What the relaxed density matrices get wrong

Example 1: the phosphino radical, in cc-pVDZ

The phosphino radical (H₂P, SMILES [PH2]). Its nuclei are fixed at these points, in Å:
P 0 0 0.114
H2 0 −0.996 −0.858
H3 0 0.996 −0.858
We keep 7 electrons in 23 localized ROHF/cc-pVDZ orbitals of the doublet, and freeze 10 core electrons. Filled in Hartree–Fock: 1 = sp(P), 2 = σ(P–H2), 3 = σ(P–H3). Half filled: 4 = px(P). Empty: 5 = σ*(P–H2), 6 = σ*(P–H3). Outer (empty, and beyond the valence shells): 7–15 = s, px, py, pz, dxy, dyz, dz², dxz, dx²−y² on P; 16–19 = s, px, py, pz on H2; 20–23 = s, px, py, pz on H3.

H is the Hamiltonian in these orbitals, defined by its integrals rounded to doubles, and E₀ is its lowest doublet energy, in this finite basis and not the continuum. Energies are in millihartree, measured from the Hartree–Fock energy, rounded to −341.86664 hartree. Hartree–Fock means the solution that our iterations reach, which need not be the lowest. Bounds are proved, rounding errors included, and other numbers are only computed. The bounds are rounded outwards, and the windows between them come from the printed numbers. A solve can stop short of its optimum, usually by under 0.1 millihartree, so two solves of the same program can differ slightly.

A lower bound L comes from a semidefinite program that writes H − L as a sum of squares, plus terms that vanish at this electron number and spin. The P, Q and G conditions supply the squares O†O in which O is a sum of terms a_p a_q (P), of terms a†_p a†_q (Q), or of terms a†_p a_q and a constant (G). The T2′ condition supplies (C + u)†(C + u) + (C + v)(C + v)†, whose three-body parts cancel. Here C is a sum of cubic terms a†_p a_q a_r, and u and v are sums of single annihilators. We take the state with S_z = S, and use the terms of T2′ that change S_z by ½. The dual program minimizes the energy over one- and two-electron density matrices that give the vanishing terms a zero mean and no allowed square a negative one. No real state need have these relaxed density matrices. A square's mean is a quadratic form in its coefficients, so each condition says that this form's matrix has no negative eigenvalue. To write it, we normal-order the terms with respect to Hartree–Fock, and count distinct products of spin-orbital operators as orthonormal.

An upper bound comes from a trial state, for which we try two or more choices of orbitals and starting point, suggested by a rough solve with T2′, and keep the most promising. Apart from the bound, we compute the state's second-order perturbation correction, from a random sample of its terms if there are too many to sum. After the rough solve, each solve starts near the trial state's density matrices or from an earlier solution, so a relaxed value that hardly affects the lower bound can stay too close to the trial state's.

A selected-CI trial state of about 1.6 million determinants in natural orbitals gives E₀ ≤ −141.0, and second-order perturbation theory would lower its energy by less than 0.01. In the tables of lower bounds, each row adds its own conditions to P, Q and G. Some rows restrict the index triples pqr of C, but not u and v. Occupied means filled or half filled in Hartree–Fock, and outer orbitals are the empty ones beyond the valence shells. Before the bound comes the lowest eigenvalue of the added matrix at the relaxed density matrices of P, Q and G, in thousandths. A negative eigenvalue is a violation, and any above −0.05 is shown as 0.
conditions | T2′ triples | lowest eigenvalue | E₀ ≥ | window
(a) P, Q and G alone | 0 | – | −167.1 | 26.1
(b) T2′ with at least two indices occupied | 976 | −8.6 | −155.6 | 14.6
(c) T2′ with no outer index | 216 | −5.6 | −166.5 | 25.5
(d) T2′ in full | 12167 | −25.6 | −141.8 | 0.8

To see how each relaxation gets below the truth, we compare its density matrices with the trial state's, which are themselves only approximate. Write H as its Hartree–Fock energy plus the Fock operator and the repulsion, both normal-ordered with respect to Hartree–Fock. The class (pq|rs) holds the repulsion's terms that move one electron from q to p and another from s to r, and their adjoints, where f is a filled spin orbital and e an empty one. These are their means.
part of H | trial state | (a) | (b) | (c) | (d)
Fock operator | 174.5 | 221.3 | 211.3 | 220.2 | 177.7
(fe|fe), double excitations | −265.5 | −315.4 | −291.3 | −314.5 | −266.9
(fe|ef), exchange between a hole and a particle | 34.5 | 46.9 | 43.6 | 46.5 | 34.8
(ff|ee), attraction between a hole and a particle | −168.0 | −326.0 | −256.1 | −315.7 | −175.0
(ff|ff), scattering of two holes | 41.8 | 103.0 | 72.9 | 98.4 | 44.1
(ee|ee), scattering of two particles | 48.7 | 115.0 | 83.3 | 110.4 | 51.1
(ff|fe), a hole making a particle–hole pair | −1.2 | −5.1 | −5.4 | −4.9 | −1.5
(ee|fe), a particle making a particle–hole pair | −5.9 | −6.8 | −13.7 | −6.9 | −6.1
total, before rounding | −141.1 | −167.0 | −155.6 | −166.4 | −141.8

The Fock operator charges for moving electrons. These are the changes in occupation from Hartree–Fock, in thousandths, for some of the orbitals.
orbital | trial state | (a) | (b) | (c) | (d)
1 sp(P) | −58 | −82 | −74 | −81 | −59
2 σ(P–H2) | −45 | −55 | −50 | −54 | −46
4 px(P) | −10 | −6 | −23 | −8 | −10
5 σ*(P–H2) | 34 | 42 | 44 | 41 | 34
7 outer s(P) | 4.5 | 5.3 | 5.5 | 5.4 | 4.6
8 outer px(P) | 5.6 | 7.0 | 6.9 | 7.0 | 5.7
11 outer dxy(P) | 10 | 14 | 13 | 14 | 10
16 outer s(H2) | 3.0 | 3.8 | 3.8 | 3.9 | 3.1
17 outer px(H2) | 2.7 | 3.1 | 3.1 | 3.2 | 2.8

Next we sort the amplitudes ⟨a†_a↑ a†_b↓ a_j↓ a_i↑⟩ of the double excitations by their size in the trial state. The entries are the sums of their squares, in thousandths.
size (leaving out those under 0.0003) | number | trial state | (a) | (b) | (c) | (d)
over 0.03 | 8 | 22.7 | 33.0 | 28.3 | 31.7 | 22.9
0.01 to 0.03 | 92 | 26.1 | 43.3 | 31.9 | 41.6 | 26.5
0.003 to 0.01 | 470 | 15.5 | 28.8 | 20.0 | 28.9 | 15.7
0.001 to 0.003 | 698 | 2.54 | 5.22 | 3.32 | 5.25 | 2.57
0.0003 to 0.001 | 678 | 0.27 | 1.5 | 0.37 | 1.4 | 0.28

Last, in each class, some of the single means that P, Q and G get most wrong. Each is of a†_p↑ a†_r↓ a_s↓ a_q↑, normal-ordered and in thousandths, and comes after its coefficient (pq|rs) in H.

Double excitations:
p,q,r,s | (pq|rs) | trial state | (a) | (b) | (c) | (d)
1,14,1,4: sp(P), outer dxz(P), sp(P), px(P) | 49 | −40.0 | −53.2 | −44.4 | −52.7 | −40.3
2,5,2,5: σ(P–H2), σ*(P–H2), σ(P–H2), σ*(P–H2) | 123 | −84.0 | −100.4 | −93.7 | −96.6 | −84.3
2,14,3,4: σ(P–H2), outer dxz(P), σ(P–H3), px(P) | −12 | 6.1 | 18.9 | 9.4 | 18.9 | 6.2
11,1,4,2: outer dxy(P), sp(P), px(P), σ(P–H2) | −13 | 11.9 | 28.0 | 15.7 | 27.9 | 12.0
14,1,14,1: outer dxz(P), sp(P), outer dxz(P), sp(P) | 59 | −30.3 | −44.9 | −33.9 | −45.0 | −30.5

Exchange between a hole and a particle:
p,q,r,s | (pq|rs) | trial state | (a) | (b) | (c) | (d)
2,13,6,1: σ(P–H2), outer dz²(P), σ*(P–H3), sp(P) | 18 | 1.6 | 2.4 | 2.1 | 2.3 | 1.6
3,6,13,2: σ(P–H3), σ*(P–H3), outer dz²(P), σ(P–H2) | −3 | −1.5 | −2.3 | −1.9 | −2.5 | −1.5
4,14,5,2: px(P), outer dxz(P), σ*(P–H2), σ(P–H2) | 5 | 1.9 | 3.3 | 2.4 | 3.3 | 1.9

Attraction between a hole and a particle:
p,q,r,s | (pq|rs) | trial state | (a) | (b) | (c) | (d)
1,1,4,4: sp(P), sp(P), px(P), px(P) | 402 | −2.8 | −10.0 | −5.4 | −9.8 | −3.0
6,6,1,1: σ*(P–H3), σ*(P–H3), sp(P), sp(P) | 358 | −4.9 | −11.6 | −8.4 | −10.4 | −5.2
6,6,2,2: σ*(P–H3), σ*(P–H3), σ(P–H2), σ(P–H2) | 330 | −1.4 | −7.0 | −3.3 | −5.5 | −1.5
6,6,3,3: σ*(P–H3), σ*(P–H3), σ(P–H3), σ(P–H3) | 518 | −9.8 | −16.3 | −13.6 | −15.7 | −10.1

Scattering of two holes:
p,q,r,s | (pq|rs) | trial state | (a) | (b) | (c) | (d)
1,1,1,1: sp(P), sp(P), sp(P), sp(P) | 512 | 15.8 | 25.4 | 20.5 | 24.8 | 16.2
2,2,3,3: σ(P–H2), σ(P–H2), σ(P–H3), σ(P–H3) | 327 | 1.8 | 9.2 | 5.6 | 9.1 | 2.1
3,3,1,1: σ(P–H3), σ(P–H3), sp(P), sp(P) | 326 | 3.4 | 12.4 | 9.4 | 11.8 | 3.9
4,4,2,2: px(P), px(P), σ(P–H2), σ(P–H2) | 356 | 3.6 | 11.8 | 8.6 | 11.2 | 4.1

Scattering of two particles:
p,q,r,s | (pq|rs) | trial state | (a) | (b) | (c) | (d)
5,5,5,5: σ*(P–H2), σ*(P–H2), σ*(P–H2), σ*(P–H2) | 492 | 10.3 | 15.0 | 13.6 | 14.2 | 10.5
6,6,4,4: σ*(P–H3), σ*(P–H3), px(P), px(P) | 355 | 1.3 | 5.9 | 3.0 | 5.1 | 1.5
14,14,4,4: outer dxz(P), outer dxz(P), px(P), px(P) | 423 | 2.4 | 5.9 | 3.5 | 5.8 | 2.4

A hole making a particle–hole pair:
p,q,r,s | (pq|rs) | trial state | (a) | (b) | (c) | (d)
1,4,1,4: sp(P), px(P), sp(P), px(P) | 70 | −0.6 | −3.3 | −5.8 | −3.3 | −0.8
1,6,1,1: sp(P), σ*(P–H3), sp(P), sp(P) | −18 | −0.5 | 2.0 | 0.4 | 0.8 | −0.4
6,1,1,2: σ*(P–H3), sp(P), sp(P), σ(P–H2) | −12 | −0.1 | 3.2 | 0.3 | 0.5 | −0.1

A particle making a particle–hole pair:
p,q,r,s | (pq|rs) | trial state | (a) | (b) | (c) | (d)
1,13,4,4: sp(P), outer dz²(P), px(P), px(P) | −18 | 0.0 | 1.4 | 0.4 | 1.5 | 0.0
6,11,3,4: σ*(P–H3), outer dxy(P), σ(P–H3), px(P) | 16 | −0.6 | −1.5 | −0.9 | −1.4 | −0.6
6,1,4,4: σ*(P–H3), sp(P), px(P), px(P) | 13 | 0.2 | −1.3 | −0.3 | −0.9 | 0.2

With P, Q and G alone, 15 of the 25 errors here that have a nonzero coefficient lower the energy. Over whole classes, that relaxation's errors are 46.8 in the Fock operator, −49.9 in the double excitations, 12.4 in the exchange, −158.0 + 61.2 + 66.3 = −30.5 in the attraction and scattering together, and −3.9 − 0.9 = −4.8 in the last two classes.

Example 2: V(PH₃)₂⁺ with its V–P6 bond stretched to 2.75 Å (quintet), in the valence orbitals of 6-31G

The definitions and methods carry over from above, with every symbol now referring to this example.

V(PH₃)₂⁺, bent to 120°, with its V–P6 bond stretched from 2.33 to 2.75 Å. Its nuclei are fixed at these points, in Å:
V 0 −0.8 −0.17
P2 0 0.509 −2.097
H3 1.242 0.896 −2.667
H4 −0.621 0.006 −3.271
H5 −0.621 1.786 −2.063
P6 0 0.398 2.306
H7 1.242 0.698 2.925
H8 −0.621 1.666 2.457
H9 −0.621 −0.27 3.394
We keep 20 electrons in 20 localized ROHF/6-31G valence orbitals of the quintet, freeze 38 core electrons and leave out everything beyond the span of the intrinsic atomic orbitals (built on a minimal ANO-RCC basis, with no 4p shell on V). Filled in Hartree–Fock: 1 = sp(P2), 2 = σ(P2–H3), 3 = σ(P2–H4), 4 = σ(P2–H5), 5 = sp(P6), 6 = σ(P6–H7), 7 = σ(P6–H8), 8 = σ(P6–H9). Half filled: 9 = sd(V), 10 = d(V), 11 = d′(V), 12 = sd′(V). Empty: 13 = sd′′(V), 14 = d′′(V), 15 = σ*(P2–H3), 16 = σ*(P2–H4), 17 = σ*(P2–H5), 18 = σ*(P6–H7), 19 = σ*(P6–H8), 20 = σ*(P6–H9).

H is the Hamiltonian in these orbitals, defined by its integrals rounded to doubles, and E₀ is its lowest quintet energy, in this finite basis and not the continuum. Energies are in millihartree, measured from the Hartree–Fock energy, rounded to −1627.40762 hartree.

The T1 condition supplies C†C + CC† with C a sum of terms a_p a_q a_r. We take the state with S_z = S, and call cubic terms doublet or quartet as they change S_z by ½ or 3/2. The quartet part of T2′ has no u or v, so it is plain T2.

A selected-CI trial state of about 2 million determinants in localized orbitals gives E₀ ≤ −119.5, and second-order perturbation theory would lower its energy by 0.05. In the tables of lower bounds, each row adds its own conditions to P, Q and G. T2′ there means its doublet part. Occupied means filled or half filled in Hartree–Fock.
conditions | T2′ triples | lowest eigenvalue | E₀ ≥ | window
(a) P, Q and G alone | 0 | – | −156.2 | 36.7
(b) T1 | – | −12.5 | −135.3 | 15.8
(c) T2′ with p empty and q and r occupied, or the reverse | 1920 | −24.4 | −138.6 | 19.1
(d) T2′ in full | 8000 | −42.9 | −120.4 | 0.9

part of H | trial state | (a) | (b) | (c) | (d)
Fock operator | 188.1 | 319.5 | 266.1 | 328.0 | 196.7
(fe|fe), double excitations | −233.1 | −302.2 | −262.8 | −264.9 | −234.7
(fe|ef), exchange between a hole and a particle | 28.1 | 50.8 | 39.3 | 48.2 | 28.7
(ff|ee), attraction between a hole and a particle | −209.5 | −696.2 | −491.0 | −675.1 | −222.4
(ff|ff), scattering of two holes | 56.6 | 252.2 | 165.2 | 234.3 | 59.6
(ee|ee), scattering of two particles | 53.8 | 236.8 | 160.9 | 223.8 | 56.3
(ff|fe), a hole making a particle–hole pair | −1.3 | −9.7 | −8.0 | −19.8 | −2.1
(ee|fe), a particle making a particle–hole pair | −2.2 | −7.4 | −4.9 | −12.9 | −2.5
total, before rounding | −119.5 | −156.2 | −135.3 | −138.5 | −120.3

These are the changes in occupation from Hartree–Fock, in thousandths, for some of the orbitals.
orbital | trial state | (a) | (b) | (c) | (d)
1 sp(P2) | −13 | −31 | −23 | −29 | −14
2 σ(P2–H3) | −29 | −36 | −33 | −35 | −29
5 sp(P6) | −10 | −28 | −19 | −29 | −11
6 σ(P6–H7) | −29 | −35 | −31 | −33 | −29
9 sd(V) | −4 | −30 | −23 | −32 | −5
10 d(V) | −3 | −23 | −20 | −28 | −5
11 d′(V) | −3 | −23 | −19 | −25 | −5
12 sd′(V) | −5 | −39 | −30 | −60 | −8
13 sd′′(V) | 14 | 59 | 43 | 53 | 17
14 d′′(V) | 5 | 93 | 61 | 117 | 12
15 σ*(P2–H3) | 33 | 41 | 38 | 41 | 33
18 σ*(P6–H7) | 31 | 38 | 36 | 38 | 32

Next we sort the amplitudes ⟨a†_a↑ a†_b↓ a_j↓ a_i↑⟩ of the double excitations by their size in the trial state.
size (leaving out those under 0.0003) | number | trial state | (a) | (b) | (c) | (d)
over 0.03 | 6 | 71.5 | 86.3 | 75.6 | 76.2 | 71.5
0.01 to 0.03 | 80 | 15.1 | 27.6 | 19.6 | 22.8 | 15.3
0.003 to 0.01 | 204 | 6.56 | 39.6 | 15.6 | 17.5 | 7.07
0.001 to 0.003 | 522 | 1.65 | 21.0 | 7.01 | 6.72 | 1.92
0.0003 to 0.001 | 1294 | 0.43 | 13 | 3.2 | 4.3 | 0.55

Last, in each class, some of the single means that P, Q and G get most wrong.

Double excitations:
p,q,r,s | (pq|rs) | trial state | (a) | (b) | (c) | (d)
1,16,2,17: sp(P2), σ*(P2–H4), σ(P2–H3), σ*(P2–H5) | −8 | 5.6 | 27.0 | 10.7 | 9.3 | 5.8
3,17,1,15: σ(P2–H4), σ*(P2–H5), sp(P2), σ*(P2–H3) | −8 | 5.8 | 27.0 | 10.8 | 8.3 | 6.1
5,20,6,19: sp(P6), σ*(P6–H9), σ(P6–H7), σ*(P6–H8) | −8 | 5.9 | 28.0 | 10.3 | 9.7 | 6.2
5,20,7,18: sp(P6), σ*(P6–H9), σ(P6–H8), σ*(P6–H7) | −8 | 5.9 | 28.1 | 10.3 | 9.6 | 6.1
5,19,8,18: sp(P6), σ*(P6–H8), σ(P6–H9), σ*(P6–H7) | −8 | 5.9 | 27.8 | 10.4 | 9.7 | 6.2
11,14,1,15: d′(V), d′′(V), sp(P2), σ*(P2–H3) | −2 | 2.7 | 29.0 | 15.3 | 2.2 | 2.8
12,14,1,17: sd′(V), d′′(V), sp(P2), σ*(P2–H5) | −2 | 3.2 | 31.4 | 13.5 | 5.6 | 3.8

Exchange between a hole and a particle:
p,q,r,s | (pq|rs) | trial state | (a) | (b) | (c) | (d)
9,13,13,1: sd(V), sd′′(V), sd′′(V), sp(P2) | −10 | −0.6 | −3.6 | −2.1 | −3.1 | −0.7
11,15,13,1: d′(V), σ*(P2–H3), sd′′(V), sp(P2) | −7 | −1.0 | −3.7 | −2.3 | −3.2 | −1.0
12,13,13,1: sd′(V), sd′′(V), sd′′(V), sp(P2) | −15 | −0.6 | −5.0 | −2.7 | −3.9 | −0.7
12,13,13,5: sd′(V), sd′′(V), sd′′(V), sp(P6) | −5 | −0.4 | −3.1 | −1.9 | −3.5 | −0.5

Attraction between a hole and a particle:
p,q,r,s | (pq|rs) | trial state | (a) | (b) | (c) | (d)
14,14,2,2: d′′(V), d′′(V), σ(P2–H3), σ(P2–H3) | 179 | −0.1 | −12.5 | −10.8 | −10.9 | −0.2
14,14,3,3: d′′(V), d′′(V), σ(P2–H4), σ(P2–H4) | 180 | −0.1 | −13.8 | −11.6 | −11.2 | −0.3
14,14,4,4: d′′(V), d′′(V), σ(P2–H5), σ(P2–H5) | 179 | −0.1 | −12.1 | −10.3 | −10.6 | −0.3
14,14,5,5: d′′(V), d′′(V), sp(P6), sp(P6) | 259 | −0.2 | −11.2 | −6.5 | −13.7 | −0.5

Scattering of two holes:
p,q,r,s | (pq|rs) | trial state | (a) | (b) | (c) | (d)
10,10,6,6: d(V), d(V), σ(P6–H7), σ(P6–H7) | 161 | 0.1 | 9.2 | 7.5 | 9.1 | 0.2
11,11,5,5: d′(V), d′(V), sp(P6), sp(P6) | 244 | 0.1 | 9.0 | 4.1 | 10.2 | 0.3

Scattering of two particles:
p,q,r,s | (pq|rs) | trial state | (a) | (b) | (c) | (d)
14,14,15,15: d′′(V), d′′(V), σ*(P2–H3), σ*(P2–H3) | 190 | 0.1 | 14.0 | 11.5 | 12.4 | 0.2
14,14,16,16: d′′(V), d′′(V), σ*(P2–H4), σ*(P2–H4) | 191 | 0.1 | 15.1 | 12.0 | 12.3 | 0.3
14,14,17,17: d′′(V), d′′(V), σ*(P2–H5), σ*(P2–H5) | 191 | 0.1 | 13.5 | 11.1 | 11.5 | 0.3

A hole making a particle–hole pair:
p,q,r,s | (pq|rs) | trial state | (a) | (b) | (c) | (d)
2,11,2,15: σ(P2–H3), d′(V), σ(P2–H3), σ*(P2–H3) | 10 | 1.3 | 3.5 | 2.6 | 1.6 | 1.4
6,10,6,18: σ(P6–H7), d(V), σ(P6–H7), σ*(P6–H7) | 6 | 0.6 | 2.8 | 2.0 | 1.0 | 0.7
9,12,1,12: sd(V), sd′(V), sp(P2), sd′(V) | 5 | −0.1 | −2.3 | −1.5 | −5.0 | −0.2
12,12,1,12: sd′(V), sd′(V), sp(P2), sd′(V) | −7 | −0.4 | −3.1 | −1.6 | −4.1 | −0.5

A particle making a particle–hole pair:
p,q,r,s | (pq|rs) | trial state | (a) | (b) | (c) | (d)
13,13,1,9: sd′′(V), sd′′(V), sp(P2), sd(V) | −8 | 0.1 | 2.3 | 1.0 | 2.0 | 0.1
13,13,1,12: sd′′(V), sd′′(V), sp(P2), sd′(V) | −12 | 0.3 | 2.6 | 1.6 | 3.2 | 0.4
13,14,19,6: sd′′(V), d′′(V), σ*(P6–H8), σ(P6–H7) | 0 | 0.0 | 2.6 | 0.9 | 4.9 | 0.0
13,14,20,1: sd′′(V), d′′(V), σ*(P6–H9), sp(P2) | 0 | 0.0 | −2.2 | −0.1 | −0.7 | 0.0

With P, Q and G alone, 14 of the 26 errors here that have a nonzero coefficient lower the energy. Over whole classes, that relaxation's errors are 131.4 in the Fock operator, −69.1 in the double excitations, 22.7 in the exchange, −486.7 + 195.6 + 183.0 = −108.1 in the attraction and scattering together, and −8.4 − 5.2 = −13.6 in the last two classes.

Example 3: H₂P···Cl···H with Cl 2.50 Å from P and 1.74 Å from H5 (doublet), in 6-31G*

The definitions and methods carry over from above, with every symbol now referring to this example.

The reacting complex H₂P···Cl···H, with Cl 2.50 Å from P and 1.74 Å from H5, in a straight line. Its nuclei are fixed at these points, in Å:
Cl 1.169 0.006 0
P −1.329 0.11 0
H3 −1.424 −0.846 1
H4 −1.424 −0.846 −1
H5 2.907 −0.066 0
We keep 15 electrons in 32 localized ROHF/6-31G* orbitals of the doublet, and freeze 20 core electrons. Filled in Hartree–Fock: 1 = s(Cl), 2 = pz(Cl), 3 = p(Cl), 4 = σ(Cl–P), 5 = sp(P), 6 = σ(P–H3), 7 = σ(P–H4). Half filled: 8 = p(P) + s(H5). Empty: 9 = σ*(P–Cl–H5), 10 = σ*(P–H3), 11 = σ*(P–H4). Outer (empty, and beyond the valence shells): 12–20 = s, px, py, pz, dxy, dyz, dz², dxz, dx²−y² on Cl; 21–29 = s, px, py, pz, dxy, dyz, dz², dxz, dx²−y² on P; 30 = s on H3; 31 = s on H4; 32 = s on H5.

H is the Hamiltonian in these orbitals, defined by its integrals rounded to doubles, and E₀ is its lowest doublet energy, in this finite basis and not the continuum. Energies are in millihartree, measured from the Hartree–Fock energy, rounded to −801.80775 hartree.

The T1 condition supplies C†C + CC† with C a sum of terms a_p a_q a_r. We take the state with S_z = S, and call cubic terms doublet or quartet as they change S_z by ½ or 3/2. The quartet part of T2′ has no u or v, so it is plain T2.

A selected-CI trial state of about 2 million determinants in localized orbitals gives E₀ ≤ −295.8, and second-order perturbation theory would lower its energy by 3.6. In the tables of lower bounds, each row adds its own conditions to P, Q and G. T2′ there means its doublet part. Occupied means filled or half filled in Hartree–Fock, and outer orbitals are the empty ones beyond the valence shells.
conditions | T2′ triples | lowest eigenvalue | E₀ ≥ | window
(a) P, Q and G alone | 0 | – | −390.1 | 94.3
(b) T2 quartet | – | −13.7 | −368.5 | 72.7
(c) T2′ with at least two indices occupied | 5120 | −28.3 | −345.6 | 49.8
(d) T2′ in full | 32768 | −52.0 | −302.7 | 6.9

part of H | trial state | (a) | (b) | (c) | (d)
Fock operator | 383.0 | 549.0 | 530.1 | 513.9 | 415.3
(fe|fe), double excitations | −520.2 | −698.2 | −658.2 | −606.5 | −537.5
(fe|ef), exchange between a hole and a particle | 85.7 | 135.8 | 123.8 | 123.7 | 91.2
(ff|ee), attraction between a hole and a particle | −409.3 | −1027.8 | −942.3 | −718.4 | −457.8
(ff|ff), scattering of two holes | 98.5 | 348.0 | 309.9 | 206.9 | 112.2
(ee|ee), scattering of two particles | 108.2 | 374.8 | 335.3 | 229.9 | 123.3
(ff|fe), a hole making a particle–hole pair | −14.8 | −33.5 | −27.1 | −30.2 | −17.9
(ee|fe), a particle making a particle–hole pair | −27.1 | −38.2 | −40.0 | −64.8 | −31.4
total, before rounding | −295.9 | −390.1 | −368.5 | −345.5 | −302.5

These are the changes in occupation from Hartree–Fock, in thousandths, for some of the orbitals.
orbital | trial state | (a) | (b) | (c) | (d)
1 s(Cl) | −21 | −33 | −30 | −22 | −23
2 pz(Cl) | −33 | −61 | −64 | −56 | −36
3 p(Cl) | −33 | −70 | −67 | −63 | −36
4 σ(Cl–P) | −137 | −137 | −141 | −148 | −143
5 sp(P) | −69 | −114 | −105 | −107 | −79
6 σ(P–H3) | −36 | −52 | −51 | −45 | −39
8 p(P) + s(H5) | −32 | −24 | −21 | −47 | −32
9 σ*(P–Cl–H5) | 176 | 213 | 211 | 219 | 188
10 σ*(P–H3) | 32 | 48 | 46 | 47 | 35
12 outer s(Cl) | 7 | 11 | 11 | 11 | 7
13 outer px(Cl) | 5.1 | 7.5 | 7.1 | 7.0 | 5.6
16 outer dxy(Cl) | 11 | 17 | 16 | 15 | 12
21 outer s(P) | 4.5 | 6.9 | 6.7 | 6.9 | 5.1
22 outer px(P) | 4.4 | 6.8 | 6.7 | 6.7 | 5.1
25 outer dxy(P) | 8 | 12 | 11 | 11 | 9
30 outer s(H3) | 2.6 | 3.8 | 3.8 | 3.8 | 2.9

Next we sort the amplitudes ⟨a†_a↑ a†_b↓ a_j↓ a_i↑⟩ of the double excitations by their size in the trial state.
size (leaving out those under 0.0003) | number | trial state | (a) | (b) | (c) | (d)
over 0.03 | 16 | 76.8 | 98.2 | 91.8 | 90.1 | 78.9
0.01 to 0.03 | 157 | 40.2 | 92.2 | 77.7 | 56.1 | 42.8
0.003 to 0.01 | 712 | 21.6 | 55.1 | 43.7 | 33.4 | 23.9
0.001 to 0.003 | 1449 | 4.61 | 20.0 | 13.8 | 8.74 | 5.67
0.0003 to 0.001 | 4067 | 1.34 | 13.2 | 7.82 | 3.30 | 1.92

Last, in each class, some of the single means that P, Q and G get most wrong.

Double excitations:
p,q,r,s | (pq|rs) | trial state | (a) | (b) | (c) | (d)
1,17,1,17: s(Cl), outer dyz(Cl), s(Cl), outer dyz(Cl) | 61 | −15.3 | −48.0 | −38.9 | −22.1 | −15.8
1,18,1,18: s(Cl), outer dz²(Cl), s(Cl), outer dz²(Cl) | 61 | −15.7 | −48.1 | −39.0 | −22.6 | −16.3
1,19,1,19: s(Cl), outer dxz(Cl), s(Cl), outer dxz(Cl) | 63 | −17.1 | −51.9 | −39.6 | −24.1 | −17.8
1,20,1,20: s(Cl), outer dx²−y²(Cl), s(Cl), outer dx²−y²(Cl) | 62 | −16.5 | −48.6 | −39.1 | −23.6 | −17.1
3,9,1,16: p(Cl), σ*(P–Cl–H5), s(Cl), outer dxy(Cl) | 25 | −14.8 | −38.9 | −29.7 | −21.2 | −15.3

Exchange between a hole and a particle:
p,q,r,s | (pq|rs) | trial state | (a) | (b) | (c) | (d)
5,9,8,5: sp(P), σ*(P–Cl–H5), [p(P) + s(H5)], sp(P) | 24 | −0.9 | −5.3 | −4.0 | −2.2 | −1.9
8,9,8,4: [p(P) + s(H5)], σ*(P–Cl–H5), [p(P) + s(H5)], σ(Cl–P) | 75 | −21.1 | −16.5 | −17.7 | −17.3 | −22.4

Attraction between a hole and a particle:
p,q,r,s | (pq|rs) | trial state | (a) | (b) | (c) | (d)
8,8,8,8: [p(P) + s(H5)], [p(P) + s(H5)], [p(P) + s(H5)], [p(P) + s(H5)] | 420 | −53.5 | −72.5 | −69.6 | −73.1 | −57.8
8,8,9,9: [p(P) + s(H5)], [p(P) + s(H5)], σ*(P–Cl–H5), σ*(P–Cl–H5) | 289 | −3.2 | −13.6 | −12.4 | −13.2 | −4.2
9,9,5,5: σ*(P–Cl–H5), σ*(P–Cl–H5), sp(P), sp(P) | 310 | −13.8 | −38.5 | −33.5 | −31.8 | −16.8

Scattering of two holes:
p,q,r,s | (pq|rs) | trial state | (a) | (b) | (c) | (d)
5,5,2,2: sp(P), sp(P), pz(Cl), pz(Cl) | 188 | 0.4 | 16.9 | 14.9 | 4.8 | 0.7
5,5,5,5: sp(P), sp(P), sp(P), sp(P) | 523 | 15.8 | 29.6 | 25.7 | 24.6 | 16.9
8,8,5,5: [p(P) + s(H5)], [p(P) + s(H5)], sp(P), sp(P) | 189 | 12.8 | 33.9 | 28.3 | 26.7 | 15.9

Scattering of two particles:
p,q,r,s | (pq|rs) | trial state | (a) | (b) | (c) | (d)
9,9,8,8: σ*(P–Cl–H5), σ*(P–Cl–H5), [p(P) + s(H5)], [p(P) + s(H5)] | 289 | 52.1 | 66.5 | 65.3 | 62.2 | 55.1
9,9,9,9: σ*(P–Cl–H5), σ*(P–Cl–H5), σ*(P–Cl–H5), σ*(P–Cl–H5) | 344 | 16.6 | 27.5 | 26.5 | 28.1 | 18.0

A hole making a particle–hole pair:
p,q,r,s | (pq|rs) | trial state | (a) | (b) | (c) | (d)
8,8,5,8: [p(P) + s(H5)], [p(P) + s(H5)], sp(P), [p(P) + s(H5)] | 19 | −16.6 | −23.9 | −20.6 | −24.4 | −18.8
8,9,5,3: [p(P) + s(H5)], σ*(P–Cl–H5), sp(P), p(Cl) | 0 | 0.8 | 15.7 | 4.0 | 10.9 | 1.3
8,9,5,5: [p(P) + s(H5)], σ*(P–Cl–H5), sp(P), sp(P) | 101 | −10.5 | −21.4 | −14.0 | −20.7 | −12.7

A particle making a particle–hole pair:
p,q,r,s | (pq|rs) | trial state | (a) | (b) | (c) | (d)
8,9,9,8: [p(P) + s(H5)], σ*(P–Cl–H5), σ*(P–Cl–H5), [p(P) + s(H5)] | 102 | 18.0 | 25.2 | 22.7 | 19.4 | 19.2
9,9,5,8: σ*(P–Cl–H5), σ*(P–Cl–H5), sp(P), [p(P) + s(H5)] | 10 | 18.6 | 24.1 | 22.8 | 23.0 | 21.0

With P, Q and G alone, 11 of the 19 errors here that have a nonzero coefficient lower the energy. Over whole classes, that relaxation's errors are 166.0 in the Fock operator, −178.0 in the double excitations, 50.1 in the exchange, −618.5 + 249.5 + 266.6 = −102.4 in the attraction and scattering together, and −18.7 − 11.1 = −29.8 in the last two classes.